Delsarte–Yudin and Cohn–Woo three-point bounds for 49 particles on the sphere S¹⁴ with the Riesz repulsion 1/r⁴

N = 49 classical particles lie on the unit sphere in ℝ¹⁵, and r is the chord between two. The energy E sums 1/r⁴ over all 1176 pairs, and E₀ is its minimum.

Bounds are rounded outwards (lower ones down, upper ones up). The percentages that pairs and triples leave or close come from the printed bounds.

With t = x·y = 1 − r²/2, a pair has f(t) = 1/(2 − 2t)². The zonal polynomials of S¹⁴ are P₁ = t, P₂ = (15t² − 1)/14, P₃ = (17t³ − 3t)/14, P₄ = (323t⁴ − 102t² + 3)/224, … By the addition theorem, each structure factor S_k = 1 + (2/49) Σ_pairs P_k(t) is a sum of squares. For h = Σ c_k P_k,
E = 1200.5 c₀ − 24.5 h(1) + Σ_pairs (f − h) + 24.5 Σ_(k≥1) c_k S_k,
so E₀ ≥ 1200.5 c₀ − 24.5 h(1) if h ≤ f and c₁, c₂, … ≥ 0.

Where should h touch f? The uniform moments are ⟨t^j⟩ = 0, 1/15, 0, 1/85, … If S₁ to S_m vanished, a particle's 48 partners would have Σ t^j = 49⟨t^j⟩ − 1 = −1, 34/15, −1, −36/85, … up to j = m. Rule m, the Gauss or Radau quadrature for these sums, puts w partners at each root t of a polynomial. As f's derivatives are nonnegative, its Hermite interpolant there is an h ≤ f. Each has c_k ≥ 0, and proves E₀ ≥ 24.5 Σ w f. The last column is the rule's own 1 + Σ w P_(m+1)(t), which no real configuration can make negative. All entries are calculated from the unrounded t and w.
m | polynomial | t (w) | f(t) | lower bound | S_(m+1)
1 | 48t + 1 | −0.021 (48) | 0.2399 | 282.1 | −2.4
2 | (t + 1)(705t − 19) | −1 (2.23), 0.027 (45.77) | 0.06250, 0.2640 | 299.4 | −1.5
3 | 495t² + 210t − 19 | −0.501 (8.1), 0.077 (39.9) | 0.1110, 0.2932 | 308.65 | 1.3
At m = 4, the rule has a root outside (−1, 1). Rule 3 has S₅ = 1.3, S₆ = 0.83, S₇ = 0.93, S₈ = 1.1, S₉ = 1.0, and nothing negative up to k = 16, so by duality those degrees add nothing.

For an explicit h of degree 3, round the nodes to −0.5, −0.5, 0.1, 0.1 (doubled where h is tangent). Calculated unrounded and shown to 5 decimals, f's divided differences are
order 0: 0.11111, 0.11111, 0.30864, 0.30864
order 1: 0.14815, 0.32922, 0.68587
order 2: 0.30178, 0.59442
order 3: 0.48773
h = 0.11111 + 0.14815(t + 0.5) + 0.30178(t + 0.5)² + 0.48773(t + 0.5)²(t − 0.1)
= 0.24844 + 0.52309t + 0.74074t² + 0.48773t³
= 0.29782 + 0.60916 P₁ + 0.69136 P₂ + 0.40166 P₃.
Here f − h = (t + 0.5)²(t − 0.1)² f⁽⁴⁾(ξ)/24 ≥ 0, h(1) = 2 and E₀ ≥ 308.5.

Could real particles follow rule 3? Call its shells A, B. The polynomials ℓ_a = Σ ℓ_ak P_k that are 1 on shell a and 0 on the others are 0.1327 − 1.7316 P₁, 0.8673 + 1.7316 P₁. Sums of their products would be uniform averages, so a pair in shell c, at t, would carry 49 Σ ℓ_ak ℓ_bk P_k(t)/n_k − ℓ_a(1)δ_bc − ℓ_b(1)δ_ac triangles with the other sides a and b, where n_k = 1, 15 counts harmonics. The table uses the unrounded t and ℓ.
ab on c | Gram determinant | count
AA on A | −0.004 | −0.845
AB on A | 0.531 | 7.946
BB on A | 0.731 | 31.953
AA on B | 0.531 | 1.613
AB on B | 0.731 | 6.488
BB on B | 0.983 | 32.411
The count is negative for AA on A. About one particle, each of its B partners would see others at azimuthal cosines −0.51 (×6.488), 0.071 (×32.411), so (from the unrounded values) their structure factors on S¹³ would start 0, 0, 0.19, 1.34, 1.29, 0.83.

For three distinct particles x, y, z let u = x·y, v = x·z, p = y·z − uv and q = (1 − u²)(1 − v²). The zonal polynomials of the azimuths about x become Q₀ = 1, Q₁ = p, Q₂ = (14p² − q)/13, Q₃ = (16p³ − 3pq)/13, Q₄ = (96p⁴ − 32p²q + q²)/65, Q₅ = (24p⁵ − 12p³q + pq²)/13, … Averaged over triples, M_k[i, j] = 47⟨u^i v^j Q_k⟩ + ⟨u^(i+j) (1 − u²)^k⟩ is positive semidefinite, by the same addition theorem, and the Gram determinant requires q ≥ p². A semidefinite program adds this up to total degree D, and interval arithmetic verifies its bound.
D | moments | nearest shells t (w) with w > 0.06, uncertified | lower bound | seconds
6 | 22 | −0.49 (8), 0.01 (6.3), 0.09 (33.7) | 308.90 | 0.1
8 | 40 | −0.59 (3.8), −0.34 (5.5), 0.08 (38.4), 0.42 (0.2) | 310.04 | 0.3
10 | 66 | −0.65 (1.9), −0.48 (4.1), −0.06 (15.6), 0.12 (26.2), 0.38 (0.1) | 310.542 | 0.7
12 | 101 | −0.54 (6.2), −0.2 (0.5), −4×10⁻⁵ (25.5), 0.16 (15.8) | 310.652 | 2.3
14 | 146 | −0.53 (6.4), 0 (26), 0.16 (15.5) | 310.658 | 7.9
16 | 203 | −0.53 (6.4), 0 (26), 0.16 (15.5) | no gain | 8.8

The best of 1000 numerical descents has, numerically, 5 kinds of site (20 + 16 + 10 + 2 + 1), with t from −0.832 to 0.289. Its verified energy gives 310.658 ≤ E₀ ≤ 311.165. Random positions average 382.20, so the correlation energy (the amount that the upper bound saves) is 71.04. Pairs alone leave 3.5% of the correlation energy. Triples close 9.9% of that at D = 6, 55.3% at D = 8, 75.2% at D = 10, 79.6% at D = 12, 79.8% at D = 14 and 79.8% at D = 16, leaving 0.71%.

At D = 8 the gain over pairs (uncertified) falls to 41% without M₀, 24% without M₁ and 64% without M₂. It stays above 95% without any one of q ≥ p², M₃ and M₄. At D = 14, S₁ to S₅ are 0, 0.0039, 0.048, 1.4, 1.2 in the relaxed optimum (where 0 means under 10⁻⁴) and 1.1×10⁻⁶, 0.0044, 0.0014, 1.6, 1.1 in the trial. On the trial, the certificate's slack comes from penalized triangles (59%), M₂ (23%), pairs off the contacts (8%), M₀ (8%) and smaller terms (2%). No pair's slack can exceed the gap, so interval bounds on it show that a ground state has every r ≥ 0.61.